Casimir bounds for Fe₇ as a sulfide-bridged trigonal prism with one end capped

Sites 1, 2, 3, 4 are Fe²⁺ (s = 2); sites 5, 6, 7 are Fe³⁺ (s = 5/2). H = Σ J Sᵢ·Sⱼ over 12 bonds (model values, cm⁻¹):
J = 250 on 5–6, 5–7, 6–7
J = 150 on 1–2, 1–3, 1–4, 2–3, 2–4, 3–4
J = 100 on 2–5, 3–6, 4–7
Bound E₀, the lowest of its 135,000 energies, by splitting H into solvable pieces.

Bounds are rounded outwards (lower ones down, upper ones up). Gaps, the slack and its shares come from the printed numbers.

If H is a sum of pieces, E₀ is at least the sum of their lowest eigenvalues. S(A) sums the spins on the sites A, so S(A)² = Σ s(s+1) + 2Σ Sᵢ·Sⱼ. Two such spins of sizes a and b, coupled to c (written a ⊗ b → c), have S(A)·S(B) = [c(c+1) − a(a+1) − b(b+1)]/2. Images are under the 6 symmetries generated by (3 4)(6 7) and (2 3)(5 6).

Minimizing each bond, E₀ ≥ −6×150×2×(2 + 1) − 3×100×2×(5/2 + 1) − 3×250×(5/2)×(5/2 + 1) = −14062.5. That would need S₂·S(1,3,4,5) = −3×6 − 7 = −25, below its minimum −19.

A star is a site with some of its neighbours. A linear program shares the couplings among stars:
  75 S₁·S(2,3,4) ≥ −75×2×(6 + 1) = −1050
  75 S₂·S(1,3,4) ≥ −75×2×(6 + 1) = −1050; likewise S₃·S(1,2,4) and S₄·S(1,2,3)
  100 S₅·S(2,6,7) ≥ −100×(5/2)×(7 + 1) = −2000; likewise S₆·S(3,5,7) and S₇·S(4,5,6)
  25 S₅·S(6,7) ≥ −25×(5/2)×(5 + 1) = −375; likewise S₆·S(5,7) and S₇·S(5,6)
Pairs in several pieces get their full J: 2×75 = 150 on 1–2, 2–3; 2×100 + 2×25 = 250 on 5–6 (and pairs equivalent by symmetry). So E₀ ≥ −1050 − 3×1050 − 3×2000 − 3×375 = −11325. No weights do better: ⟨Sᵢ·Sⱼ⟩ = −14/3 on 1–2, 1–3, 1–4, 2–3, 2–4, 3–4; −5 on 2–5, 3–6, 4–7; −7.5 on 5–6, 5–7, 6–7 obeys all such inequalities at this energy. But it makes S(1,2,3,4)² = 24 + 2×(−6×14/3) = −32, below its minimum 0.

Adding triangles and tetrahedra:
  75 S(1,2,3,4)² ≥ 0
  125 S(5,6,7)² ≥ 125×(1/2)×(3/2) = 93.75
  100 S₂·S₅ ≥ −100×2×(5/2 + 1) = −700; likewise S₃·S₆ and S₄·S₇
Subtract the squares' s(s+1) terms, 300×6 + 375×8.75 = 5081.25. So E₀ ≥ 93.75 − 3×700 − 5081.25 = −7087.5. Bicliques such as S(1,2)·S(3,4) gain nothing.

S(A)², S(B)² and S(A)·S(B) commute, so mixed pieces are solvable too, bonded or not:
  17 S(5,6,7)·S(1,2,3,4) + 69.75 S(5,6,7)² + 9 S(1,2,3,4)² is least at 1/2 ⊗ 0 → 1/2: 17×0 + 69.75×0.75 + 9×0 = 52.3125
  44 S₂·S(1,3,4,5) + 8 S(1,3,4,5)² is least at 2 ⊗ 11/2 → 7/2: 44×(−13) + 8×35.75 = −286 [3 images]
  −33 S₅·S(1,3,4) + 14 S(1,3,4)² is least at 5/2 ⊗ 2 → 9/2: −33×5 + 14×6 = −81 [3 images]
  39 S₅·S(2,6,7) + 9.75 S(2,6,7)² is least at 5/2 ⊗ 5 → 5/2: 39×(−15) + 9.75×30 = −292.5 [3 images]
  −19.5 S₂·S(6,7) + 6.5 S(6,7)² is least at 2 ⊗ 3 → 5: −19.5×6 + 6.5×12 = −39 [3 images]
Pairs in several pieces get their full J: 44 + 2×28 + 18 + 2×16 = 150 on 1–2; 17 + 16 − 33 = 0 on 1–5; 2×44 + 28 + 18 + 16 = 150 on 2–3; 44 + 39 + 17 = 100 on 2–5; 19.5 + 17 + 16 − 19.5 − 33 = 0 on 2–6; 139.5 + 2×39 + 19.5 + 13 = 250 on 5–6 (and pairs equivalent by symmetry). Subtract the squares' s(s+1) terms, 330.75×8.75 + 263.25×6 = 4473.5625. So E₀ ≥ 52.3125 − 3×286 − 3×81 − 3×292.5 − 3×39 − 4473.5625 = −6516.75.

Any state's mean energy bounds E₀ from above. A collinear state with 3, 4, 5 down frustrates 1–2, 3–4, 6–7 and gives −2×1562.5 − 4×600 − 3×500 + 2×600 + 1562.5 = −4262.5. In a coupled state Sᵢ acts as gᵢS(A) (projection theorem), with g = 1 at first. Joining A to B adds the energy K times the product S(A)·S(B), where K = Σ J gᵢgⱼ over the bonds between them:
  Align S(4,5) to 9/2: g = 4/9 for s = 2 and 5/9 for s = 5/2.
  S₂ with S(4,5), 2 ⊗ 9/2 → 5/2: product (8.75 − 6 − 24.75)/2 = −11, K = 150×(4/9) + 100×(5/9) = 1100/9, energy −12100/9; g scales by (6 − 11)/8.75 = −4/7 and 11/7.
  S(2,4,5) with S₇, 5/2 ⊗ 5/2 → 2: product (6 − 8.75 − 8.75)/2 = −5.75, K = 100×(44/63) + 250×(55/63) = 6050/21, energy −69575/42; g scales by 1/2 and 1/2.
  S(2,4,5,7) with S₆, 2 ⊗ 5/2 → 1/2: product (0.75 − 6 − 8.75)/2 = −7, K = 250×(55/126) + 250×(1/2) = 14750/63, energy −14750/9; g scales by (6 − 7)/0.75 = −4/3 and 7/3.
  S₁ with S(2,4,5,6,7), 2 ⊗ 1/2 → 5/2: product (8.75 − 6 − 0.75)/2 = 1, K = 150×(8/21) + 150×(−88/189) = −800/63, energy −800/63; g scales by (6 + 1)/8.75 = 4/5 and 1/5.
  S(1,2,4,5,6,7) with S₃, 5/2 ⊗ 2 → 1/2: product (0.75 − 8.75 − 6)/2 = −7, K = 150×(4/5) + 150×(8/105) + 150×(−88/945) + 100×(7/15) = 10340/63, energy −10340/9.
So E₀ ≤ −12100/9 − 69575/42 − 14750/9 − 800/63 − 10340/9 < −5801.4, with S = 1/2.

method | certified E₀ | relative gap to −6205.5
12 bonds | ≥ −14062.5 | 127%
+ 49 stars | ≥ −11325.0 | 82%
+ 6 triangles and tetrahedra | ≥ −7087.5 | 14%
+ 6 bicliques | ≥ −7087.5 | 14%
13 pieces as above | ≥ −6516.8 | 5.0%
SDP, ⟨O†O⟩ ≥ 0 for O linear in the spins (6 moments, <0.1 s) | ≥ −7166.0 | 15%
SDP, O quadratic (56 moments, <0.1 s) | ≥ −6355.6 | 2.4%
collinear | ≤ −4262.5 | 31%
coupled | ≤ −5801.4 | 6.5%
matrix-product state (37 multiplets kept, S = 1/2, 0.7 s) | ≤ −6205.5 | 0

Uncertified ⟨Sᵢ·Sⱼ⟩, averaged over images, in the matrix-product state (coupled state in brackets): −1.70 (−1.89) on 1–2, −1.89 (−1.59) on 2–3, −5.33 (−4.46) on 2–5, −3.99 (−3.86) on 5–6. The last split's slack, −6205.5 + 6516.75 = 311.25, divides among its pieces by how far their means in that state (from unrounded correlations) exceed their minima:
piece | mean | minimum | share with images
17 S(5,6,7)·S(1,2,3,4) + 69.75 S(5,6,7)² + 9 S(1,2,3,4)² | 148 | 52.3125 | 31%
−33 S₅·S(1,3,4) + 14 S(1,3,4)² | −49.4 | −81 | 30%
44 S₂·S(1,3,4,5) + 8 S(1,3,4,5)² | −271 | −286 | 14%
−19.5 S₂·S(6,7) + 6.5 S(6,7)² | −25.5 | −39 | 13%
39 S₅·S(2,6,7) + 9.75 S(2,6,7)² | −280.7 | −292.5 | 11%
Rounding makes the shares total 99%.